Four spins coupled to two boson modes

X and Z are Pauli matrices, a string is a product of them, and a₁ and a₂ annihilate bosons. Enclose the lowest eigenvalue E₀ of
  (a) H = Z₁Z₃ − 2Z₃Z₄ − 3X₁ − X₂ − X₃ − 3X₄ + a₁†a₁ + (a₁ + a₁†)(2Z₁ + Z₂ + Z₃) + a₂†a₂ + (a₂ + a₂†)(Z₁ + 2Z₂ + 2Z₄)
  (b) H = Z₁Z₃ − Z₃Z₄ − 3X₁ − 4X₂ − 2X₃ − 4X₄ + a₁†a₁ + (a₁ + a₁†)(2Z₁ + 2Z₂ + Z₃) + a₂†a₂ + (a₂ + a₂†)(Z₁ − Z₂ + Z₄)
  (c) H = Z₁Z₃ − Z₃Z₄ − 3X₁ − X₂ − 3X₃ − 4X₄ + 2a₁†a₁ + (a₁ + a₁†)(Z₁ + Z₂ + Z₃) + a₂†a₂ + (a₂ + a₂†)(2Z₁ + 2Z₂ + Z₄)
  (d) H = −2Z₁Z₃ − 2Z₃Z₄ − X₁ − 3X₂ − X₃ − 3X₄ + a₁†a₁ + (a₁ + a₁†)(2Z₁ + 2Z₂ + Z₃) + 2a₂†a₂ + (a₂ + a₂†)(−Z₁ + 2Z₂ − Z₄)

Bounds are rounded outwards (lower ones down, upper ones up). Percentages come from the rounded numbers as printed.

(a) A mode of frequency ω that couples to a spin operator Q has ωa†a + (a + a†)Q = ω(a + Q/ω)†(a + Q/ω) − Q²/ω. The first term is nonnegative, and is dropped. Here Q²/ω is
  (2Z₁ + Z₂ + Z₃)²/1 = 6 + 4Z₁Z₂ + 4Z₁Z₃ + 2Z₂Z₃, for a₁
  (Z₁ + 2Z₂ + 2Z₄)²/1 = 9 + 4Z₁Z₂ + 4Z₁Z₄ + 8Z₂Z₄, for a₂
so H ≥ −15 + K, with K = −3Z₁Z₃ − 2Z₃Z₄ − 3X₁ − X₂ − X₃ − 3X₄ − 8Z₁Z₂ − 2Z₂Z₃ − 4Z₁Z₄ − 8Z₂Z₄. On any set of mutually anticommuting strings P, Σ⟨P⟩² ≤ 1, because the operator Σ⟨P⟩P has the mean Σ⟨P⟩² and squares to that same number. These inequalities can be added with weights. The weighted sets
  8 × {X₁, Z₁Z₂}
  2 × {Z₁Z₃, X₁}
  1 × {Z₁Z₃, X₃}
  1 × {X₂, Z₂Z₃}
  1 × {X₃, Z₂Z₃}
  4 × {X₄, Z₁Z₄}
  2 × {X₂, Z₂Z₄}
  6 × {X₄, Z₂Z₄}
  2 × {Z₃Z₄, X₃}
add up to 3⟨Z₁Z₃⟩² + 2⟨Z₃Z₄⟩² + 10⟨X₁⟩² + 3⟨X₂⟩² + 4⟨X₃⟩² + 10⟨X₄⟩² + 8⟨Z₁Z₂⟩² + 2⟨Z₂Z₃⟩² + 4⟨Z₁Z₄⟩² + 8⟨Z₂Z₄⟩² ≤ 27. By Cauchy–Schwarz, with each squared coupling divided by its coefficient in that sum,
  ⟨K⟩² ≤ 27·(9/3 + 4/2 + 9/10 + 1/3 + 1/4 + 9/10 + 64/8 + 4/2 + 16/4 + 64/8) = 15867/20,
so E₀ ≥ −43.1665.

For an upper bound, give the spins (⟨Z⟩, ⟨X⟩) = (−1, 0), (−1, 0), (−1, 0), (−1, 0), so that ⟨Q⟩ is −4 for a₁ and −5 for a₂. A coherent state with a = −⟨Q⟩/ω adds −⟨Q⟩²/ω, and ⟨H⟩ = (−1)·(−1) − 2·(−1)·(−1) − 16 − 25 = −42.

Hence −43.1665 ≤ E₀ ≤ −42, a gap of 2.8% of the trial energy's depth below the mean over all spin states with no bosons (at 0).

(b) Here Q²/ω is
  (2Z₁ + 2Z₂ + Z₃)²/1 = 9 + 8Z₁Z₂ + 4Z₁Z₃ + 4Z₂Z₃, for a₁
  (Z₁ − Z₂ + Z₄)²/1 = 3 − 2Z₁Z₂ + 2Z₁Z₄ − 2Z₂Z₄, for a₂
so H ≥ −12 + K, with K = −3Z₁Z₃ − Z₃Z₄ − 3X₁ − 4X₂ − 2X₃ − 4X₄ − 6Z₁Z₂ − 4Z₂Z₃ − 2Z₁Z₄ + 2Z₂Z₄. The weighted sets
  4 × {X₁, Z₁Z₂}
  2 × {X₂, Z₁Z₂}
  3 × {Z₁Z₃, X₃}
  4 × {X₂, Z₂Z₃}
  2 × {X₄, Z₁Z₄}
  2 × {X₄, Z₂Z₄}
  1 × {Z₃Z₄, X₄}
add up to 3⟨Z₁Z₃⟩² + ⟨Z₃Z₄⟩² + 4⟨X₁⟩² + 6⟨X₂⟩² + 3⟨X₃⟩² + 5⟨X₄⟩² + 6⟨Z₁Z₂⟩² + 4⟨Z₂Z₃⟩² + 2⟨Z₁Z₄⟩² + 2⟨Z₂Z₄⟩² ≤ 18. By Cauchy–Schwarz,
  ⟨K⟩² ≤ 18·(9/3 + 1 + 9/4 + 16/6 + 4/3 + 16/5 + 36/6 + 16/4 + 4/2 + 4/2) = 4941/10,
so E₀ ≥ −34.2284.

For an upper bound, give the spins (⟨Z⟩, ⟨X⟩) = (0.96, 0.28), (0.96, 0.28), (0.96, 0.28), (0.28, 0.96), so that ⟨Q⟩ is 4.8 for a₁ and 0.28 for a₂. Then ⟨H⟩ = 0.96·0.96 − 0.96·0.28 − 3·0.28 − 4·0.28 − 2·0.28 − 4·0.96 − 23.04 − 0.0784 = −28.8256.

Hence −34.2284 ≤ E₀ ≤ −28.8256, a gap of 19% of the trial energy's depth below the mean over all spin states with no bosons (at 0).

(c) Here Q²/ω is
  (Z₁ + Z₂ + Z₃)²/2 = 3/2 + Z₁Z₂ + Z₁Z₃ + Z₂Z₃, for a₁
  (2Z₁ + 2Z₂ + Z₄)²/1 = 9 + 8Z₁Z₂ + 4Z₁Z₄ + 4Z₂Z₄, for a₂
so H ≥ −21/2 + K, with K = −Z₃Z₄ − 3X₁ − X₂ − 3X₃ − 4X₄ − 9Z₁Z₂ − Z₂Z₃ − 4Z₁Z₄ − 4Z₂Z₄. The weighted sets
  8 × {X₁, Z₁Z₂}
  3 × {X₂, Z₁Z₂}
  2 × {X₃, Z₂Z₃}
  5 × {X₄, Z₁Z₄}
  5 × {X₄, Z₂Z₄}
  2 × {Z₃Z₄, X₃}
add up to 2⟨Z₃Z₄⟩² + 8⟨X₁⟩² + 3⟨X₂⟩² + 4⟨X₃⟩² + 10⟨X₄⟩² + 11⟨Z₁Z₂⟩² + 2⟨Z₂Z₃⟩² + 5⟨Z₁Z₄⟩² + 5⟨Z₂Z₄⟩² ≤ 25. By Cauchy–Schwarz,
  ⟨K⟩² ≤ 25·(1/2 + 9/8 + 1/3 + 9/4 + 16/10 + 81/11 + 1/2 + 16/5 + 16/5) = 132475/264,
so E₀ ≥ −32.9009.

For an upper bound, give the spins (⟨Z⟩, ⟨X⟩) = (1, 0), (1, 0), (0.6, 0.8), (0.96, 0.28), so that ⟨Q⟩ is 2.6 for a₁ and 4.96 for a₂. Then ⟨H⟩ = 0.6 − 0.6·0.96 − 3·0.8 − 4·0.28 − 0.5·6.76 − 24.6016 = −31.4776.

Hence −32.9009 ≤ E₀ ≤ −31.4776, a gap of 4.5% of the trial energy's depth below the mean over all spin states with no bosons (at 0).

(d) Here Q²/ω is
  (2Z₁ + 2Z₂ + Z₃)²/1 = 9 + 8Z₁Z₂ + 4Z₁Z₃ + 4Z₂Z₃, for a₁
  (−Z₁ + 2Z₂ − Z₄)²/2 = 3 − 2Z₁Z₂ + Z₁Z₄ − 2Z₂Z₄, for a₂
so H ≥ −12 + K, with K = −6Z₁Z₃ − 2Z₃Z₄ − X₁ − 3X₂ − X₃ − 3X₄ − 6Z₁Z₂ − 4Z₂Z₃ − Z₁Z₄ + 2Z₂Z₄. The weighted sets
  6 × {X₂, Z₁Z₂}
  3 × {Z₁Z₃, X₁}
  3 × {Z₁Z₃, X₃}
  4 × {X₂, Z₂Z₃}
  1 × {X₄, Z₁Z₄}
  2 × {X₄, Z₂Z₄}
  2 × {Z₃Z₄, X₄}
add up to 6⟨Z₁Z₃⟩² + 2⟨Z₃Z₄⟩² + 3⟨X₁⟩² + 10⟨X₂⟩² + 3⟨X₃⟩² + 5⟨X₄⟩² + 6⟨Z₁Z₂⟩² + 4⟨Z₂Z₃⟩² + ⟨Z₁Z₄⟩² + 2⟨Z₂Z₄⟩² ≤ 21. By Cauchy–Schwarz,
  ⟨K⟩² ≤ 21·(36/6 + 4/2 + 1/3 + 9/10 + 1/3 + 9/5 + 36/6 + 16/4 + 1 + 4/2) = 5117/10,
so E₀ ≥ −34.6208.

For an upper bound, give the spins (⟨Z⟩, ⟨X⟩) = (−1, 0), (−1, 0), (−1, 0), (−0.28, 0.96), so that ⟨Q⟩ is −5 for a₁ and −0.72 for a₂. Then ⟨H⟩ = −2·(−1)·(−1) − 2·(−1)·(−0.28) − 3·0.96 − 25 − 0.5·0.5184 = −30.6992.

Hence −34.6208 ≤ E₀ ≤ −30.6992, a gap of 13% of the trial energy's depth below the mean over all spin states with no bosons (at 0).